Klein–Gordon levels of a pion bound to a uniformly charged Th nucleus, from both sides

In the continuum in three dimensions (ħ = c = 1, unit mass), (E − V)²ψ = (1 − ∇²)ψ with V = −0.657(3 − r²/27.04)/10.4 for r < 5.2 and −0.657/r beyond. This models a fixed nucleus with Z = 90, with rounded parameters and no other forces, and mc² is taken as 139.6 MeV. Bound the lowest positive E for ℓ = 0, ℓ = 1 and ℓ = 2. Errors are relative to the binding energy 1 − E.

Bounds are rounded outwards (lower ones down, upper ones up). Errors come from the printed numbers.

In each sector, and for any φ(r), completing a square gives 1 − ∇² ≥ M = 1 + φ′ + (2ℓ + 2)φ/r − φ². A solution needs (E − V)² ≥ M somewhere, and V ≤ 0, so E ≥ inf L with L = V + √M. From above, a trial energy E < 1 is at or above the level once ⟨(E − V)²⟩ ≥ 1 + ⟨p²⟩ in some state, so any reduced radial function u gives E ≤ ⟨V⟩ + √(1 + ⟨p²⟩ − ⟨V²⟩ + ⟨V⟩²). From a simple start, and with coefficients from convex optimization, each step adds the term that does best and can be rounded and proved in interval arithmetic, with near ties going to the shorter formula. A few of the others, picked by rank, are compared with it, using unrounded and uncertified optima. The tables give L at a few radii, the lower bound's error, and the time to round and prove it. Errors are measured from the middle of a validated node count's interval.

Take ℓ = 0. A point nucleus gives no bound, since 0.657 > 0.5.
1. With φ = 0.3, M = 0.6/r + 0.91 and L ≥ 0.8774, tightest at r ≈ 4.0.
2. Adding r/(100 + r²) removes 87% of the error. That gain would be 85% as large with r/√(25 + r²) and 27% with r e^(−0.2r). The constant drops out. With φ = 7.5r/(100 + r²), M = 1 + 22.5/(100 + r²) − 71.25r²/(100 + r²)² and L ≥ 0.9005, tightest at r ≈ 4.5 and 9.3.
3. Adding r/√(25 + r²) removes 53% of the error. That gain would be 75% as large with r/(25 + r²) and under 1% with e^(−2r). With φ = 12.9r/(100 + r²) − 0.324r/√(25 + r²), M = 1 − 0.972/√(25 + r²) − 0.104976r²/(25 + r²) + 38.7/(100 + r²) + 0.324r²/(25 + r²)^(3/2) + 8.3592r²/((100 + r²)√(25 + r²)) − 192.21r²/(100 + r²)² and L ≥ 0.9023, tightest at r ≈ 4.0 and 8.9.
A node count gives 0.9039258 < E < 0.9039259.
step | L(1) | L(2.6) | L(4.6) | L(7.3) | L(10) | error | time
1 | 1.0416 | 0.8943 | 0.8799 | 0.9061 | 0.9192 | 28% | 20 ms
2 | 0.9154 | 0.9072 | 0.9006 | 0.9026 | 0.9009 | 3.6% | 40 ms
3 | 0.9029 | 0.9032 | 0.9029 | 0.9043 | 0.9034 | 1.7% | 0.1 s
u = r e^(−0.27r) has ⟨p²⟩ = 0.0729, ⟨V⟩ ≈ −0.12689 and ⟨V²⟩ ≈ 0.01790, so the root is about 1.03494 and E ≤ 0.9081 (4.3%). u = r e^(−0.531√(r² + 64)) has ⟨p²⟩ ≈ 0.0771266, ⟨V⟩ ≈ −0.1332239 and ⟨V²⟩ ≈ 0.0190154, so the root is about 1.0372366 and E ≤ 0.904013 (0.091%). The Schrödinger level, near 0.90526 with its rest mass, is too high by about 1.4%.

Take ℓ = 1. As V ≥ −0.657/r, N = ½ + √(2.25 − 0.431649) ≈ 1.84846 gives E ≥ N/√(N² + 0.431649) ≥ 0.9422 (16%).
1. With φ = 0.33, M = 1.32/r + 0.8911 and L ≥ 0.9435, tightest at r ≈ 5.1 and ∞.
2. Adding r e^(−r) removes 61% of the error. That gain would be 90% as large with r/(100 + r²). With φ = 0.31 − 0.6r e^(−r), M = 1.24/r + 0.9039 − 3e^(−r) + 0.972r e^(−r) − 0.36r²e^(−2r) and L ≥ 0.9475, tightest at r ≈ 6.9.
3. Adding e^(−r) removes 43% of the error. That gain would be 88% as large with r e^(−0.5r). With φ = 0.302 − 1.4r e^(−r) + 2.2e^(−r), M = 1.208/r + 0.908796 + 8.8e^(−r)/r − 10.5288e^(−r) + 2.2456r e^(−r) − 4.84e^(−2r) + 6.16r e^(−2r) − 1.96r²e^(−2r) and L ≥ 0.9486, tightest at r ≈ 5.0 and 7.8.
A node count gives 0.9500871 < E < 0.9500872.
step | L(2) | L(4.9) | L(7.9) | L(12) | L(20) | error | time
1 | 1.0653 | 0.9438 | 0.9455 | 0.9458 | 0.9455 | 13% | 20 ms
2 | 0.9837 | 0.9481 | 0.9477 | 0.9489 | 0.9500 | 5.2% | 70 ms
3 | 0.9532 | 0.9487 | 0.9487 | 0.9500 | 0.9516 | 3.0% | 0.1 s
u = r² e^(−0.28r) has ⟨p²⟩ = 49/625 = 0.0784, ⟨V⟩ ≈ −0.087055 and ⟨V²⟩ ≈ 0.008925, so the root is about 1.037812 and E ≤ 0.95076 (1.3%). u = r² e^(−0.326√(r² + 16)) has ⟨p²⟩ ≈ 0.0810837, ⟨V⟩ ≈ −0.0890614 and ⟨V²⟩ ≈ 0.0091347, so the root is about 1.0391732 and E ≤ 0.950112 (0.050%).

Take ℓ = 2. As V ≥ −0.657/r, N = ½ + √(6.25 − 0.431649) ≈ 2.91213 gives E ≥ N/√(N² + 0.431649) ≥ 0.97548 (0.54%).
1. With φ = 0.227, M = 1.362/r + 0.948471 and L ≥ 0.9737, tightest at r ≈ 5.1 and ∞.
2. Adding r/(0.25 + r²) removes 93% of the error. That gain would be 99.8% as large with 1/(0.5 + r). With φ = 0.22 + 0.09r/(0.25 + r²), M = 1.32/r + 0.9516 + 0.63/(0.25 + r²) − 0.0396r/(0.25 + r²) − 0.1881r²/(0.25 + r²)² and L ≥ 0.97547, tightest at r ≈ 16.
A node count gives 0.97561182 < E < 0.97561183.
step | L(5) | L(9.6) | L(15) | L(22) | L(30) | error | time
1 | 0.9738 | 0.9758 | 0.9756 | 0.9753 | 0.9750 | 7.8% | 20 ms
2 | 0.97584 | 0.97548 | 0.97548 | 0.97548 | 0.97548 | 0.58% | 70 ms
u = r³ e^(−0.22r) has ⟨p²⟩ = 0.0484, ⟨V⟩ ≈ −0.0480765 and ⟨V²⟩ ≈ 0.0027458, so the root is about 1.0237019 and E ≤ 0.975626 (0.058%). u = r³ e^(−0.225√(r² + 2.25)) has ⟨p²⟩ ≈ 0.04989440, ⟨V⟩ ≈ −0.04881248 and ⟨V²⟩ ≈ 0.00282209, so the root is about 1.02442909 and E ≤ 0.9756167 (0.020%).

Without the node counts, the best bounds above put the steps from one of these levels to the next between 6.22 and 6.68 MeV, and between 3.54 and 3.78 MeV.